Partition function of an Ising spin glass on a small-world ring

Spins σ = ±1 on sites a to i have H = −ΣJσσ′ over 15 bonds.
J = 1: ai, bc, dh, fi, gh
J = −1: ab, af, be, cd, cf, de, ef, eh, fg, hi
Bound ln Z at kT = 2.

Bounds are rounded outwards (lower ones down, upper ones up), and the gaps between them come from the printed numbers.

As a trial state, keep only the tree ab, af, cd, de, dh, ef, fg, hi. Correlations multiply along it, with t = tanh(1/2) = 0.4621, so the other bonds' J⟨σσ⟩ are: ai via fedh, t⁵; bc via afed, −t⁵; be via af, t³; cf via de, t³; eh via d, t²; fi via edh, −t⁴; gh via fed, −t⁴. Gibbs–Bogoliubov adds (t² + 2t³ − 2t⁴)/T to 9 ln 2 + 8 ln cosh(1/2), so ln Z ≥ 7.359. Retuning the tree's correlations gives 7.424, with de moving most, to −0.68.

If a random tree contains each bond with probability ρ, then H is the mean of tree models with couplings J/ρ, and convexity bounds ln Z from above. With the two trees
af, ai, be, cd, cf, eh, fg, hi
ab, ai, bc, de, dh, ef, fi, gh
equally likely, ln Z ≤ 9 ln 2 + 7 ln cosh(1) + ln cosh(1/2) ≤ 9.395. Over all 1,753 spanning trees, ρ is the effective resistance: it runs from about 0.45 on ef to about 0.63 on fg. The unrounded values give 9.352.

Any n sites can hold Σρ ≤ n − 1, and within that limit the best ρ evens out |J|/ρ. The densest part is the whole graph, with Σ|J| = 15 for eight tree bonds. So ln Z ≤ 9 ln 2 + 8 ln cosh(15/16) ≤ 9.335, whatever the signs.

Splitting Z by the relative signs of some spins merges them into one, which feels the sum of their fields. Each line bounds one branch's ln Z with its own best ρ, after any constant ΣJσσ′/T among the merged spins.
b = f: field −2a − 2e − g + i; 8 ln 2 + 6 ln cosh(1) + ln cosh(1/2) ≤ 8.268
b = −f: field 2c + g − i; 8 ln 2 + ln cosh(1) + 5 ln cosh(4/5) + ln cosh(1/2) ≤ 7.553
b = f = a: field −2e − g + 2i; −1 + 7 ln 2 + 5 ln cosh(1) + ln cosh(1/2) ≤ 6.142
b = f = −a: field −2e − g; 1 + 7 ln 2 + ln cosh(1) + 3 ln cosh(5/6) + 2 ln cosh(1/2) ≤ 7.466
b = −f = a: field 2c + g; 7 ln 2 + ln cosh(1) + 4 ln cosh(3/4) + ln cosh(1/2) ≤ 6.439
b = −f = −a: field 2c + g − 2i; 7 ln 2 + 2 ln cosh(1) + 4 ln cosh(7/8) ≤ 7.088
b = f = a = h: field d − 3e + i; −1 + 6 ln 2 + ln cosh(3/2) + ln cosh(1) + 2 ln cosh(1/2) ≤ 4.6884
b = f = a = −h: field −d − e − 2g + 3i; −1 + 6 ln 2 + ln cosh(3/2) + ln cosh(1) + 2 ln cosh(3/4) + ln cosh(1/2) ≤ 5.0848
b = f = −a = h: field d − 3e − i; 1 + 6 ln 2 + ln cosh(3/2) + ln cosh(1) + 2 ln cosh(1/2) ≤ 6.6884
b = f = −a = −h: field −d − e − 2g + i; 1 + 6 ln 2 + ln cosh(1) + 2 ln cosh(3/4) + 2 ln cosh(1/2) ≤ 6.3495
b = −f = a = h: field 2c + d − e + 2g − i; 6 ln 2 + 4 ln cosh(1) + ln cosh(1/2) ≤ 6.0142
b = −f = a = −h: field 2c − d + e + i; 6 ln 2 + 3 ln cosh(1) + ln cosh(1/2) ≤ 5.5804
b = −f = −a = h: field 2c + d − e + 2g − 3i; 6 ln 2 + ln cosh(3/2) + 4 ln cosh(1) ≤ 6.7495
b = −f = −a = −h: field 2c − d + e − i; 6 ln 2 + 3 ln cosh(1) + ln cosh(1/2) ≤ 5.5804
The table sums Z over these branches and those of further splits, giving each its own retuned tree for the lower bound. The spins are picked greedily for the upper bound, in an untimed search. Gaps are relative to ln Z − 9 ln 2, which by enumeration is 1.656.
spins merged | ln Z ≥ | ln Z ≤ | gap | time
bf | 7.690 | 8.667 | 59% | 0.1 s
bfa | 7.738 | 8.303 | 34% | 0.1 s
bfah | 7.849 | 8.143 | 18% | 0.2 s
bfahd | 7.894 | 7.895 | 0.060% | 0.03 s

Of two rings of 3 bonds, afi is frustrated; of eight rings of 4 bonds, abcf, bcde, bcfe, efgh and efih are frustrated. Enumeration gives the levels −9 (×6), −7 (×30), −5 (×50), −3 (×64), … and ln Z = 7.894. Bethe's choice ρ = 1 gives 8.040, which the bounds already show to be too high. At other temperatures, without branching, ln Z is bounded as follows.
T | tree ≥ | exact | reweighted ≤
8 | 6.30 | 6.35 | 6.46
4 | 6.51 | 6.69 | 7.09
1 | 10.83 | 11.41 | 15.88
1/2 | 19.45 | 19.88 | 30.70